Moment hierarchy for the transverse-field Ising antiferromagnet on the line graph of the ruby lattice, J = (1, 1, 1, 1), h = 2

Spins 1/2 with Pauli matrices X, Y, Z sit on the infinite line graph of the ruby lattice (a site on each of its bonds, with two sites joined if those bonds meet). Its 2D cell has twelve sites (A1 to A6, B1 to B6), and B5(−1,0) is B5 shifted by (−1,0) cells. Each cell's 36 bonds form four symmetry classes:
class 1, J₁ = 1: A1–B1, A1–B2, A2–B5(−1,0), A2–B6, A3–B1, A3–B2, A4–B3, A4–B4(0,1), A5–B3(0,−1), A5–B4, A6–B5, A6–B6(1,0) (making squares)
class 2, J₂ = 1: A1–B3, A1–B6, A2–B1, A2–B3(−1,0), A3–B4, A3–B5, A4–B2, A4–B6(0,1), A5–B1, A5–B5(0,−1), A6–B2, A6–B4(1,0) (making dodecagons)
class 3, J₃ = 1: A1–A2, A1–A4, A2–A5(−1,1), A3–A5, A3–A6, A4–A6(−1,1) (making hexagons)
class 4, J₄ = 1: B1–B4, B1–B6, B2–B3, B2–B5, B3–B5, B4–B6 (making triangles)
H = Σ J ZᵢZⱼ − h Σ Xᵢ counts each bond once, with h = 2. Bound the ground-state energy per site, e.

Bounds and proved ranges are rounded outwards (lower ends down, upper ends up). Gaps and percentages come from the printed numbers.

Let z₁, z₂, z₃, z₄ be the means of ⟨ZZ⟩ over each class and x(A), x(B) those of ⟨X⟩ over each letter's sites. Then e = z₁ + z₂ + 0.5 z₃ + 0.5 z₄ − x(A) − x(B). Squares give a first bound. Products are symmetrized, so that anticommuting strings cancel, and a string outside H is bounded by ±1.
Call A1 site 0 and B1, B2, B3, B6, A2, A4 sites 1 to 6, with T₁ = Z₀Z₁+Z₀Z₂, T₂ = Z₀Z₃+Z₀Z₄, T₃ = Z₀Z₅+Z₀Z₆ and T₄ = X₀. For V = −1.36 − 0.21 T₁ − 0.21 T₂ − 0.21 T₃ + T₄,
  0 ≤ V² = 1.8496 + 0.5712 T₁ + 0.5712 T₂ + 0.5712 T₃ − 2.72 T₄ + 0.0441 T₁² + 0.0882 T₁T₂ + 0.0882 T₁T₃ − 0.42 T₁T₄ + 0.0441 T₂² + 0.0882 T₂T₃ − 0.42 T₂T₄ + 0.0441 T₃² − 0.42 T₃T₄ + T₄².
On average T₁ = 2z₁, T₂ = 2z₂, T₃ = 2z₃, T₄ = x(A), T₁² ≤ 4, T₁T₂ ≤ 2 + 2z₄, T₁T₃ ≤ 2 + 2z₂, T₁T₄ = 0, T₂² ≤ 4, T₂T₃ ≤ 2 + 2z₁, T₂T₄ = 0, T₃² ≤ 4, T₃T₄ = 0 and T₄² = 1, so 1.3188 z₁ + 1.3188 z₂ + 1.1424 z₃ + 0.1764 z₄ − 2.72 x(A) ≥ −3.908.
Call B1 site 0 and A1, A3, A2, A5, B4, B6 sites 1 to 6, with T₁ = Z₀Z₁+Z₀Z₂, T₂ = Z₀Z₃+Z₀Z₄, T₃ = Z₀Z₅+Z₀Z₆ and T₄ = X₀. For V = −1.32 − 0.22 T₁ − 0.22 T₂ − 0.2 T₃ + T₄,
  0 ≤ V² = 1.7424 + 0.5808 T₁ + 0.5808 T₂ + 0.528 T₃ − 2.64 T₄ + 0.0484 T₁² + 0.0968 T₁T₂ + 0.088 T₁T₃ − 0.44 T₁T₄ + 0.0484 T₂² + 0.088 T₂T₃ − 0.44 T₂T₄ + 0.04 T₃² − 0.4 T₃T₄ + T₄².
On average T₁ = 2z₁, T₂ = 2z₂, T₃ = 2z₄, T₄ = x(B), T₁² ≤ 4, T₁T₂ ≤ 2 + 2z₃, T₁T₃ ≤ 2 + 2z₂, T₁T₄ = 0, T₂² ≤ 4, T₂T₃ ≤ 2 + 2z₁, T₂T₄ = 0, T₃² = 2 + 2z₄, T₃T₄ = 0 and T₄² = 1, so 1.3376 z₁ + 1.3376 z₂ + 0.1936 z₃ + 1.136 z₄ − 2.64 x(B) ≥ −3.7552.
Multiplying by 25/68 and 25/66 and adding gives e ≥ −2.85919 + R, with the remainder R = 0.00849 z₁ + 0.00849 z₂ + 0.00667 z₃ + 0.00485 z₄ (rounded away from zero). Since z₁ ≥ −1, z₂ ≥ −1, z₃ ≥ −1 and z₄ ≥ −1, R ≥ −0.0285. So e ≥ −2.8877.

Any state bounds e from above. These repeat a unit along the given cell vectors, perhaps with commuting or disjoint gates on top, so that interval arithmetic can evaluate them on the infinite lattice.
optimized unit | repeated by | e ≤
twelve unentangled spins | (1,0) (0,1) | −2 + 10⁻⁶
twelve spins with 36 commuting gates exp(−iθSᶻSᶻ), one a bond, in local axes | (1,0) (0,1) | −2.2324
one 12-site cluster | (1,0) (0,1) | −2.1849
one 12-site cluster joined by two 4-site gates | (1,0) (0,1) | −2.2440

The matrix ⟨P†Q⟩ over any list of operators is positive semidefinite in every state. A ground state averaged over symmetries keeps its energy, so entries can be equated under translations and 12 point operations, and many vanish or coincide by spin symmetries and time reversal. Optimizing over the remaining entries, or moments, is a semidefinite program, whose dual certificate is verified in interval arithmetic. Lists are centred on A1 and B1, with 1 included, and reach is the sum of an operator's sites' distances from the centre, in bonds. For example, with A1, B1, B3, A2 as sites 0 to 3, the matrix's real part includes
P \ Q | Z₀ | Z₁ | Z₂ | Z₃ | iY₀
Z₀ | 1 | z₁ | z₂ | z₃ | x(A)
Z₁ | z₁ | 1 | ⟨Z₁Z₂⟩ | z₂ | 0
Z₂ | z₂ | ⟨Z₁Z₂⟩ | 1 | ⟨Z₂Z₃⟩ | 0
Z₃ | z₃ | z₂ | ⟨Z₂Z₃⟩ | 1 | 0
iY₀ | x(A) | 0 | 0 | 0 | 1

rung | operators added (how many at each centre) | moments | e ≥ | relative gap to −2.2440 | seconds
1 | X, Y, Z to reach 1 (21+21); H's own bond strings to reach 1 (6+6) | 68 | −2.2825 | 1.7% | <0.1
2 | X, Y, Z to reach 2 (66+60); H's own bond strings to reach 2 (12+13) | 271 | −2.2678 | 1.1% | 0.1
3 | other Pauli strings on bonds to reach 2 (96+104) | 1327 | −2.2550 | 0.49% | 1
4 | X, Y, Z to reach 5 (348+330) | 4165 | −2.2539 | 0.44% | 19

Starting from rung 3's −2.2550, each group of operators is either dropped or extended by one shell, and the extensions' gains were used to choose rung 4:
operators | e ≥ if dropped | next reach (how many) | moments | e ≥ if extended
X, Y, Z | −2.2774 | 3 (135+126) | 2065 | −2.2541
H's own bond strings | −2.2551 | 3 (30+29) | 1655 | −2.2550
other Pauli strings on bonds | −2.2678 | not run | – | –
Dropping X, Y, Z costs most, 0.0224 or 204% of that rung's gap. Of the extensions that were run, that of X, Y, Z gains most, 0.0009 or 8.2% of that rung's gap.

Rung 4 raises the −2.8877 worked out above to −2.2539, with a separate certificate that isn't printed. So −2.2539 ≤ e ≤ −2.2440, which is 0.2440 to 0.2539 below the unentangled state's −2. Diagonalizing 12 sites with periods (1,0) (0,1) gives an uncertified −2.2475. Minimizing and maximizing a mean under rung 3 and e ≤ −2.2440 bounds it too.
symmetry-averaged mean | rung 4, uncertified | best trial state | proved range
z₁ | −0.158 | −0.145 | −0.254 to −0.064
z₂ | −0.149 | −0.139 | −0.245 to −0.059
z₃ | −0.138 | −0.129 | not run
z₄ | −0.116 | −0.113 | not run
x(A) | 0.908 | 0.918 | not run
x(B) | 0.913 | 0.922 | 0.861 to 0.951
ZZ on A1–A3 (2 steps) | 0.044 | not run | −0.134 to 0.212
ZZ on A1–B4 (2 steps) | 0.053 | not run | −0.040 to 0.137
ZZ on A1–B1(0,1) (3 steps) | −0.017 | not run | −0.156 to 0.114
ZZ on A1–A3(−1,1) (3 steps) | −0.010 | not run | not run
ZZ on A1–B3(−1,1) (4 steps) | 0.003 | not run | not run

At other values of h, rung 3 and a state with commuting gates, its repeating unit and angles chosen afresh for each row, give these bounds, beside some of the rung's uncertified means:
h | e ≥ | e ≤ | relative gap | x(A) | x(B) | ZZ on A1–A3
0.5 | −1.0930 | −1.0648 | 2.6% | 0.43 | 0.42 | 0.08
1 | −1.4031 | −1.3316 | 5.4% | 0.75 | 0.76 | 0.07
1.5 | −1.8109 | −1.7735 | 2.1% | 0.86 | 0.87 | 0.06
2.5 | −2.7167 | −2.7019 | 0.55% | 0.93 | 0.94 | 0.04
3 | −3.1887 | −3.1784 | 0.32% | 0.95 | 0.95 | 0.03
4 | −4.1502 | −4.1446 | 0.14% | 0.97 | 0.97 | 0.02